LiH₄⁶⁺ as a bow tie, lowest π state: a lower bound from the local energy, built term by term

An electron moves around these fixed nuclei, with positions (x, y, z) in bohr:
  1: charge 3 at (0, 0, 0)
  2: charge 1 at (2.09, 0.96, 0)
  3: charge 1 at (2.09, −0.96, 0)
  4: charge 1 at (−2.09, 0.96, 0)
  5: charge 1 at (−2.09, −0.96, 0)
E is the lowest level that is odd in z. In atomic units, without the constant repulsion between the nuclei, H = −∇²/2 + V, where V is the sum over the nuclei of −(charge)/(distance from the nucleus). The lowest such state is χ = z times a positive function, as it has no nodes beyond those that its symmetry forces. Since ∇²χ = 0, ∇²(χf) = χΔf, where Δf = ∇²f + 2∇χ·∇f/χ.
A variational calculation with many Gaussians gives E ≈ −2.6936 (computed). The task is to prove a lower bound without a basis set.

Terms that are alike share a coefficient, and are written as sums:
  Σ is over all the nuclei
  Σ_A is over nucleus 1
  Σ_B is over nuclei 2, 3, 4 and 5
  Σ_K is over the pairs (2, 3) and (4, 5), 1.9 apart
  Σ_L is over the pairs (1, 2), (1, 3), (1, 4) and (1, 5), 2.3 apart
Inside a sum, a is the electron's distance from the first nucleus and b from the second. So |∇a| = 1 and Δa = 4/a, and c = ∇a·∇b is the cosine of the angle between the directions to the two nuclei. Also r² = x² + y² + z².

The local energy of φ = χ exp(−S) is
  W = Hφ/φ = V + ΔS/2 − |∇S|²/2.
For any state ψ of this symmetry, integration by parts gives ⟨ψ|H − W|ψ⟩ = ∫|∇ψ − ψ∇φ/φ|²/2 ≥ 0, so E ≥ inf W (Barta's inequality). Here S must be finite inside the region. It may have cusps, but no kink across a surface, which would add a delta function to W. W is concave in the coefficients of S, so optimizing them is a convex problem with one constraint for each configuration, and only a few constraints are active. Adding a multiple of f to S changes W at the rate Δf/2 − ∇S·∇f. It can raise the best bound by at most its coefficient times the sum of these rates, weighted by the active constraints' Lagrange multipliers. Limits are for ε → 0⁺. Where W diverges, the constraint is that its leading coefficient is not negative, and the rates are those of that coefficient. The rates use the printed coefficients. Multipliers and optimized values are only computed. The multipliers add up to 1, apart from those where W diverges, and negligible ones are left out. “Proved” means that W ≥ the bound was verified for all configurations by interval arithmetic on boxes, with 1/r as a coordinate far away, and with each pole bounded through its coefficient. Proved bounds are rounded down, and the gaps and their percentages come from the bounds and E as printed.

Start with S = α Σ_A(a) + β Σ_B(a), a product of orbitals on all the nuclei. W's poles at the nuclei must not be negative, so α ≥ 3/2 and β ≥ 1/2. But far away all the ∇a are parallel, so |∇S|² tends to at least 49/4, and the best bound is only −49/8. S needs each cusp only near its own nucleus.

Each new term comes from a scan of simple ones, with additive constants sized from the variational calculation. Every candidate in turn is added, with all the coefficients roughly optimized, and one is picked by how close its bound comes to the computed E, with a penalty for a long formula. The other candidates shown are sampled afterwards, favouring those that gain, but leaving out any that beat it or nearly tie. Pairs of the candidates shown are tried too, though some may be skipped. A pair is kept only if it looks clearly better than those tried that include the term picked and have no tiny coefficient. The search also tries dropping a term that it added earlier, or changing any additive constant in it. These tries are reported only when they are adopted.

Round 1. About 160 candidates are tried for a term γf, including these:
  f = y²/(0.5 + r²)², Δf = 2/(0.5 + r²)² − 36y²/(0.5 + r²)³ + 24r²y²/(0.5 + r²)⁴.
  f = Σ_B(a²/(3 + a)), Δf = Σ_B(10/(3 + a) − 8a/(3 + a)² + 2a²/(3 + a)³).
  f = Σ_L(1/(a² + b²)), Δf = Σ_L(−20/(a² + b²)² + 8a²/(a² + b²)³ + 8b²/(a² + b²)³ + 16abc/(a² + b²)³).
  f = y²/(2 + r²)², Δf = 2/(2 + r²)² − 36y²/(2 + r²)³ + 24r²y²/(2 + r²)⁴.
  f = Σ_K(ln(0.5 + ab)), Δf = Σ_K(4a/(b(0.5 + ab)) + 4b/(a(0.5 + ab)) + 2c/(0.5 + ab) − a²/(0.5 + ab)² − b²/(0.5 + ab)² − 2abc/(0.5 + ab)²).
  f = ln(10 Σ_A(exp(−0.8a)) + Σ_B(exp(−0.8a))).
With all the coefficients optimized again:
  f | best γ | bound
  y²/(0.5 + r²)² | no gain (meaning under about 1% of what is left to gain)
  Σ_B(a²/(3 + a)) | −1.1 | −2.908
  Σ_L(1/(a² + b²)) | no gain
  y²/(2 + r²)² | no gain
  Σ_K(ln(0.5 + ab)) | 1.1 | −2.947
  ln(10 Σ_A(exp(−0.8a)) + Σ_B(exp(−0.8a))) | −1.7 | −2.718
Keep ln(10 Σ_A(exp(−0.8a)) + Σ_B(exp(−0.8a))), so that S = α Σ_A(a) + β Σ_B(a) + γ ln(10 Σ_A(exp(−0.8a)) + Σ_B(exp(−0.8a))).
With γ = −1.67, β = 0.11 and α = 0.245, E ≥ −2.719 is proved, which leaves a gap of 0.025 to the computed E.
At the optimum, the active constraints are:
  (1) (1.21, 0, 1.15), 1.7 from nuclei 1, 2 and 3: multiplier 0.5
  (2) (0, 0, 1.2), 1.2 from nucleus 1: multiplier 0.5
  (3) (ε, 0, 0), on nucleus 1: εW → 2α − 1.5γ − 3 (to three digits), multiplier 0.11

Round 2. About 160 candidates are tried for a term δf, including these:
  f = Σ_A(a²/(1 + a)), Δf = Σ_A(10/(1 + a) − 8a/(1 + a)² + 2a²/(1 + a)³).
  f = 1/Σ(a), for which, with m for the sum, ∇m = Σ((1)∇a), Δm = Σ(4/a) and Δf = 2|∇m|²/m³ − Δm/m².
  f = Σ_B(1/(2 + a²)), Δf = Σ_B(8a²/(2 + a²)³ − 10/(2 + a²)²).
  f = Σ_L(ln(0.5 + (a − b)²)), Δf = Σ_L(8(a − b)/(a(0.5 + (a − b)²)) − 8(a − b)/(b(0.5 + (a − b)²)) + 4(1 − c)/(0.5 + (a − b)²) + 8(a − b)²(c − 1)/(0.5 + (a − b)²)²).
  f = y²/(5 + r²), Δf = 2/(5 + r²) − 18y²/(5 + r²)² + 8r²y²/(5 + r²)³.
  f = Σ_K(ab/(0.3 + a + b)), Δf = Σ_K(4a/(b(0.3 + a + b)) + 4b/(a(0.3 + a + b)) + 2c/(0.3 + a + b) − 2a(3 + c)/(0.3 + a + b)² − 2b(3 + c)/(0.3 + a + b)² + 4ab(1 + c)/(0.3 + a + b)³).
  f = Σ_L(b/(3 + a)), Δf = Σ_L(4/(b(3 + a)) − 4b/(a(3 + a)²) − 2c/(3 + a)² + 2b/(3 + a)³).
With all the coefficients optimized again:
  f | rates at (1), (2), (3) | weighted sum | best δ | bound
  Σ_A(a²/(1 + a)) | −0.29, 0.066, 0 | −0.11 | −0.041 | −2.7159
  1/Σ(a) | 0.0069, 0.0060, −0.024 | 0.0038 | 4.7 | −2.7017
  Σ_B(1/(2 + a²)) | −0.041, 0.11, 0 | 0.035 | 0.19 | −2.7133
  Σ_L(ln(0.5 + (a − b)²)) | 7.0, −0.95, −6.4 | 2.3 | no gain
  y²/(5 + r²) | 0.13, 0.16, 0 | 0.15 | 0.010 | −2.7168
  Σ_K(ab/(0.3 + a + b)) | −0.067, −0.065, 0 | −0.066 | −0.036 | −2.7157
  Σ_L(b/(3 + a)) | 0.24, 0.040, −2.0 | −0.08 | −0.084 | −2.7138
Keep 1/Σ(a), so that S = α Σ_A(a) + β Σ_B(a) + γ ln(10 Σ_A(exp(−0.8a)) + Σ_B(exp(−0.8a))) + δ/Σ(a).
With δ = 4.7, γ = −1.8, β = 0.134 and α = 0.202, E ≥ −2.7018 is proved, which leaves a gap of 0.0082.
At the optimum, the active constraints are:
  (1) (1.3, 0, 1.7), 2.1 from nuclei 1, 2 and 3: multiplier 0.39
  (2) (1.01, 0, 0.92), 1.4 from nucleus 1: multiplier 0.35
  (3) (0, 0, 0.66), 0.66 from nucleus 1: multiplier 0.26

Round 3. About 150 candidates are tried for a term ηf, including these:
  f = x²/√(5 + r²), Δf = −9x²/((5 + r²)√(5 + r²)) + 3r²x²/((5 + r²)²√(5 + r²)) + 2/√(5 + r²).
  f = 1/(2 + r²), Δf = 8r²/(2 + r²)³ − 10/(2 + r²)².
  f = ln(Σ(1/(5 + a)²)), for which, with m for the sum, ∇m = Σ((−2/(5 + a)³)∇a), Δm = Σ(6/(5 + a)⁴ − 8/(a(5 + a)³)) and Δf = Δm/m − |∇m|²/m².
  f = Σ_B(1/(0.5 + a²)), Δf = Σ_B(8a²/(0.5 + a²)³ − 10/(0.5 + a²)²).
  f = 1/(0.5 + r²), Δf = 8r²/(0.5 + r²)³ − 10/(0.5 + r²)².
  f = Σ_K(ln(0.5 + (a − b)²)), Δf = Σ_K(8(a − b)/(a(0.5 + (a − b)²)) − 8(a − b)/(b(0.5 + (a − b)²)) + 4(1 − c)/(0.5 + (a − b)²) + 8(a − b)²(c − 1)/(0.5 + (a − b)²)²).
With all the coefficients optimized again:
  f | rates at (1), (2), (3) | weighted sum | best η | bound
  x²/√(5 + r²) | −0.41, −0.50, 0.43 | −0.22 | −0.019 | −2.6986
  1/(2 + r²) | 0.12, 0.078, −0.37 | −0.022 | no gain
  ln(Σ(1/(5 + a)²)) | 0.145, −0.0541, −0.172 | −0.0071 | no gain
  Σ_B(1/(0.5 + a²)) | 0.28, −0.16, 0.082 | 0.075 | 0.0081 | −2.7014
  1/(0.5 + r²) | 0.24, 0.43, −1.2 | −0.068 | no gain
  Σ_K(ln(0.5 + (a − b)²)) | 2.1, 3.2, 2.6 | 2.6 | 0.00094 | −2.7000
Keep x²/√(5 + r²), so that S = α Σ_A(a) + β Σ_B(a) + γ ln(10 Σ_A(exp(−0.8a)) + Σ_B(exp(−0.8a))) + δ/Σ(a) + ηx²/√(5 + r²).
With η = −0.02, δ = 4.6, γ = −1.58, β = 0.1347 and α = 0.3666, E ≥ −2.6988 is proved, which leaves a gap of 0.0052.
At the optimum, the active constraints are:
  (1) (0, 0, 0.87), 0.87 from nucleus 1: multiplier 0.43
  (2) (1.3, 0, 1.7), 2.1 from nuclei 1, 2 and 3: multiplier 0.23
  (3) (0, 1.1, 1.7), 2.0 from nucleus 1: multiplier 0.22
  (4) (1.4, 0, 0), 1.2 from nuclei 2 and 3: multiplier 0.12
  (5) (ε, 0, 0), on nucleus 1: εW → 2α − 1.5γ − 0.0236δ − 3 (to three digits), multiplier 0.033

Round 4. About 140 candidates are tried for a term ζf, including these:
  f = Σ_B(1/(0.5 + a²)).
  f = Σ_L(b/(0.3 + a)), Δf = Σ_L(4/(b(0.3 + a)) − 4b/(a(0.3 + a)²) − 2c/(0.3 + a)² + 2b/(0.3 + a)³).
  f = z²/(0.5 + r²), Δf = 6/(0.5 + r²) − 18z²/(0.5 + r²)² + 8r²z²/(0.5 + r²)³.
  f = x²y²/(2 + r²)², Δf = 2x²/(2 + r²)² + 2y²/(2 + r²)² − 52x²y²/(2 + r²)³ + 24r²x²y²/(2 + r²)⁴.
  f = ln(0.03 Σ_A(exp(−2a)) + Σ_B(exp(−2a))).
  f = Σ_B(1/(5 + a²)), Δf = Σ_B(8a²/(5 + a²)³ − 10/(5 + a²)²).
With all the coefficients optimized again:
  f | rates at (1), (2), (3), (4), (5) | weighted sum | best ζ | bound
  Σ_B(1/(0.5 + a²)) | 0.14, 0.28, 0.25, −2.0, 0 | −0.060 | −0.0040 | −2.6985
  Σ_L(b/(0.3 + a)) | 1.2, 1.3, 1.5, 3.2, −200 | −5.1 | no gain
  z²/(0.5 + r²) | −1.7, −0.20, −0.23, 1.2, 0 | −0.68 | −0.00037 | −2.6983
  x²y²/(2 + r²)² | 0, 0.039, 0.033, 0.12, 0 | 0.031 | 0.039 | −2.6977
  ln(0.03 Σ_A(exp(−2a)) + Σ_B(exp(−2a))) | 1.0, 0.51, 2.0, −3.4, −1.7 | 0.52 | 0.0026 | −2.6979
  Σ_B(1/(5 + a²)) | 0.00152, 0.0612, 0.0905, −0.246, 0 | 0.0051 | 0.043 | −2.6985
Keep x²y²/(2 + r²)², so that S = α Σ_A(a) + β Σ_B(a) + γ ln(10 Σ_A(exp(−0.8a)) + Σ_B(exp(−0.8a))) + δ/Σ(a) + ηx²/√(5 + r²) + ζx²y²/(2 + r²)².
With ζ = 0.039, η = −0.018, δ = 4.7, γ = −1.58, β = 0.135 and α = 0.3677, E ≥ −2.6978 is proved, which leaves a gap of 0.0042.
At the optimum, the active constraints are:
  (1) (1, 0.8, 1.6), 1.9 from nucleus 2: multiplier 0.46
  (2) (0, 0, 0.82), 0.82 from nucleus 1: multiplier 0.43
  (3) (1.4, 0, 0), 1.2 from nuclei 2 and 3: multiplier 0.1
  (4) (0.7, 1.1, 0.1), 1.3 from nucleus 1: multiplier 0.01
  (5) (ε, 0, 0), on nucleus 1: εW → 2α − 1.5γ − 0.0236δ − 3 (to three digits), multiplier 0.0063

Round 5. About 140 candidates are tried for a term κf, including these:
  f = Σ_K((a − b)²/(a + b)²), Δf = Σ_K(8(a − b)/(a(a + b)²) − 8(a − b)/(b(a + b)²) + 4(1 − c)/(a + b)² − 8(a − b)²/(a(a + b)³) − 8(a − b)²/(b(a + b)³) + 12(1 + c)(a − b)²/(a + b)⁴).
  f = ln(Σ(1/(5 + a)⁴)), for which, with m for the sum, ∇m = Σ((−4/(5 + a)⁵)∇a), Δm = Σ(20/(5 + a)⁶ − 16/(a(5 + a)⁵)) and Δf = Δm/m − |∇m|²/m².
  f = ln(Σ(1/(3 + a)⁴)), for which, with m for the sum, ∇m = Σ((−4/(3 + a)⁵)∇a), Δm = Σ(20/(3 + a)⁶ − 16/(a(3 + a)⁵)) and Δf = Δm/m − |∇m|²/m².
  f = Σ_K(ln(2 + ab)), Δf = Σ_K(4a/(b(2 + ab)) + 4b/(a(2 + ab)) + 2c/(2 + ab) − a²/(2 + ab)² − b²/(2 + ab)² − 2abc/(2 + ab)²).
With all the coefficients optimized again:
  f | rates at (1), (2), (3), (4), (5) | weighted sum | best κ | bound
  Σ_K((a − b)²/(a + b)²) | 0.0074, 0.052, 0.48, −0.27, 0 | 0.071 | 0.013 | −2.6970
  ln(Σ(1/(5 + a)⁴)) | 0.306, −0.157, −0.665, −0.148, −0.851 | −0.000091 | no gain
  ln(Σ(1/(3 + a)⁴)) | 0.451, −0.226, −0.960, −0.177, −1.89 | 0.00060 | no gain
  Σ_K(ln(2 + ab)) | −0.51, 0.19, 1.1, 0.54, 0 | −0.038 | −0.020 | −2.6971
Keep Σ_K((a − b)²/(a + b)²), so that S = α Σ_A(a) + β Σ_B(a) + γ ln(10 Σ_A(exp(−0.8a)) + Σ_B(exp(−0.8a))) + δ/Σ(a) + ηx²/√(5 + r²) + ζx²y²/(2 + r²)² + κ Σ_K((a − b)²/(a + b)²).
With κ = 0.013, ζ = 0.015, η = −0.02, δ = 4.85, γ = −1.56, β = 0.13562 and α = 0.3843, E ≥ −2.6971 is proved, which leaves a gap of 0.0035.

In all, S = 0.3843 Σ_A(a) + 0.13562 Σ_B(a) − 1.56 ln(10 Σ_A(exp(−0.8a)) + Σ_B(exp(−0.8a))) + 4.85/Σ(a) − 0.02x²/√(5 + r²) + 0.015x²y²/(2 + r²)² + 0.013 Σ_K((a − b)²/(a + b)²)
gives E ≥ −2.6971. The gap is 0.13% of the binding energy, −E.